Temple's bound by hand for the lowest S level of charges −3, −1, +12 with masses 5, 1, 45

Particles 1, 2 and 3 have charges −3, −1, +12 and masses 5, 1, 45, and move in continuous space. With ħ = 1,
H = p₁²/10 + p₂²/2 + p₃²/90 − 36/r₁ − 12/r₂ + 3/r₁₂,
where r₁ and r₂ are measured from particle 3 and p₃ = −p₁ − p₂.
The S sector has L = 0 and even parity. Its continuum starts at E∞ = −2916, the 1s energy of the pair (1, 3), whose reduced mass is 4.5. Enclose its lowest level E₁ with a single exponential, relative to the binding energy B = E∞ − E₁.

Bounds are rounded outwards (lower ones down, upper ones up). Gaps and the final percentages come from the printed numbers.

Removing the recoil. Particle 3's kinetic energy and a share of particle 1's attraction form a hydrogenic problem, so p₃²/90 − 3.6/r₁ ≥ −45 × 3.6²/2. That leaves an atom with a fixed centre:
H ≥ H′ = p₁²/10 + p₂²/2 − 32.4/r₁ − 12/r₂ + 3/r₁₂ − 291.6

The next level. Removing the positive term 3/r₁₂ lowers the first levels to −2988 (1s1s), −2934 (1s2s) and −2924 (1s3s). On 1s1s and 1s2s, r₁₂ has the matrix D ≈ [0.12545, −0.046464; −0.046464, 0.50011], and by Cauchy–Schwarz 1/r₁₂ is at least the operator that is D⁻¹ on them and 0 elsewhere (Bazley's projection). Adding 3D⁻¹ to their energies gives [−2963.23, 2.30; 2.30, −2927.79], with eigenvalues −2963.38 and −2927.64. 1s3s and the higher states stay put, so, rounding down, E₂ ≥ −2927.7. With no level in between, (H − E₁)(H + 2927.7) ≥ 0, which is Temple's E₁ ≥ ⟨H⟩ − σ²/(−2927.7 − ⟨H⟩) for a state with ⟨H⟩ < −2927.7 and variance σ².

An uncorrelated function. Take φ = exp(−162r₁ − 8.5r₂), with θᵢ the angle at particle i:
Hφ/φ ≈ −2952.928 − 149/(45r₂) + 3/r₁₂ − 30.6 cos θ₃.
Here ⟨1/r₂⟩ = 8.5, ⟨1/r₁₂⟩ ≈ 8.45880 and ⟨cos θ₃⟩ = 0, so ⟨H⟩ ≈ −2952.928 − 28.144 + 25.376 = −2955.696, which rounds up to −2955.69. Also ⟨1/r₁₂²⟩ ≈ 140.970, ⟨1/r₂²⟩ = 144.5, ⟨1/(r₂r₁₂)⟩ ≈ 133.874, ⟨cos² θ₃⟩ = 1/3 and ⟨cos θ₃/r₁₂⟩ ≈ 0.382556. The covariances of 1/r₂, 1/r₁₂ and cos θ₃ are
[72.250, 61.974, 0; 61.974, 69.419, 0.38256; 0, 0.38256, 0.33333].
Weighted by the coefficients in Hφ/φ, the diagonal gives 792.1 + 624.8 + 312.1 and the cross terms −1301.5, so σ² ≈ 427.5. Subtracting 427.5/27.99 gives −2970.97 ≤ E₁ ≤ −2955.69.

A correlated function. Take φ = exp(−162r₁ − 8r₂ − 0.6r₁₂):
Hφ/φ ≈ −2948.927 − 172/(45r₂) + 3.72/r₁₂ − 19.44 cos θ₁ − 4.8 cos θ₂ − 28.8 cos θ₃.
Here ⟨1/r₂⟩ ≈ 8.5970, ⟨1/r₁₂⟩ ≈ 8.5604, ⟨cos θ₁⟩ ≈ 0.049138, ⟨cos θ₂⟩ ≈ 0.99505 and ⟨cos θ₃⟩ ≈ 0.0036854, so ⟨H⟩ ≈ −2948.927 − 32.860 + 31.845 − 0.955 − 4.776 − 0.106 = −2955.779, which rounds up to −2955.77. The covariances of 1/r₂, 1/r₁₂, cos θ₁, cos θ₂ and cos θ₃ are
[73.750, 63.331, 0.39094, −0.13281, −4.9187e-4; 63.331, 71.212, −0.0063828, −0.12925, 0.39094; 0.39094, −0.0063828, 0.33286, −7.9785e-4, −0.33049; −0.13281, −0.12925, −7.9785e-4, 8.0233e-4, −8.1978e-4; −4.9187e-4, 0.39094, −0.33049, −8.1978e-4, 0.33338].
Weighted by the coefficients in Hφ/φ, the diagonal gives 1077.4 + 985.5 + 125.8 + 0.02 + 276.5 and the cross terms −2196.5, so σ² ≈ 268.7. Subtracting 268.7/28.07 gives −2965.35 ≤ E₁ ≤ −2955.77.

For scale, a separate calculation with 111 Hylleraas terms gives −2955.8330 ≤ E₁ ≤ −2955.8309, whose upper end gives B ≈ 39.8. These are several choices of exp(−αr₁ − βr₂ + γr₁₂), some tuned on a coarse grid:
choice | α, β, γ | E₁ ≤ | σ² | E₁ ≥ | gap/B
hydrogenic | 162, 11.7391…, 0 | −2951.52 | 1583 | −3018.0 | 1.7
tuned for ⟨H⟩ at γ = 0 | 162, 9, 0 | −2955.74 | 443.2 | −2971.55 | 0.40
tuned for Temple at γ = 0 | 162, 8.5, 0 | −2955.69 | 427.5 | −2970.97 | 0.38
tuned for ⟨H⟩ | 162, 8.5, −0.4 | −2955.80 | 286.2 | −2965.99 | 0.26
tuned for Temple | 162, 8, −0.6 | −2955.77 | 268.7 | −2965.35 | 0.24
exact cusps | 162, 11.7391…, 2.5 | −2954.518 | 5027 | −3142 | 4.7

One more term, ψ = (1 + t f) exp(−162r₁ − 8r₂ − 0.6r₁₂), with t chosen for the lower bound:
f | t | E₁ ≤ | σ² | E₁ ≥ | gap/B
r₁r₂ cos θ₃ | 0.91 | −2955.78 | 254 | −2964.83 | 0.23
r₂² | 8.4 | −2952.23 | 258.2 | −2962.76 | 0.26
The table leaves out f = r₁₂, r₁₂², (r₁ − r₂)², r₁r₂, r₁, r₂ and (r₁₂ − r₂), each of which removes under 3% of the lower bound's error. For f = r₂², in Lehmann's form, E₁ ≥ −2927.7 + ‖(H + 2927.7)ψ‖²/⟨ψ|H + 2927.7|ψ⟩ ≈ −2927.7 − (1057 + 59.49t + 1.977t²)/(28.08 + 2.192t + 0.02689t²), which at t = 8.4 is at least −2962.76.

Measured from −2955.8309, that function's upper bound is 9.0% of B higher and its lower bound 17% lower, against 81% without repulsion. Bazley's small matrix itself gives E₁ ≥ −2963.4, which is 19% lower.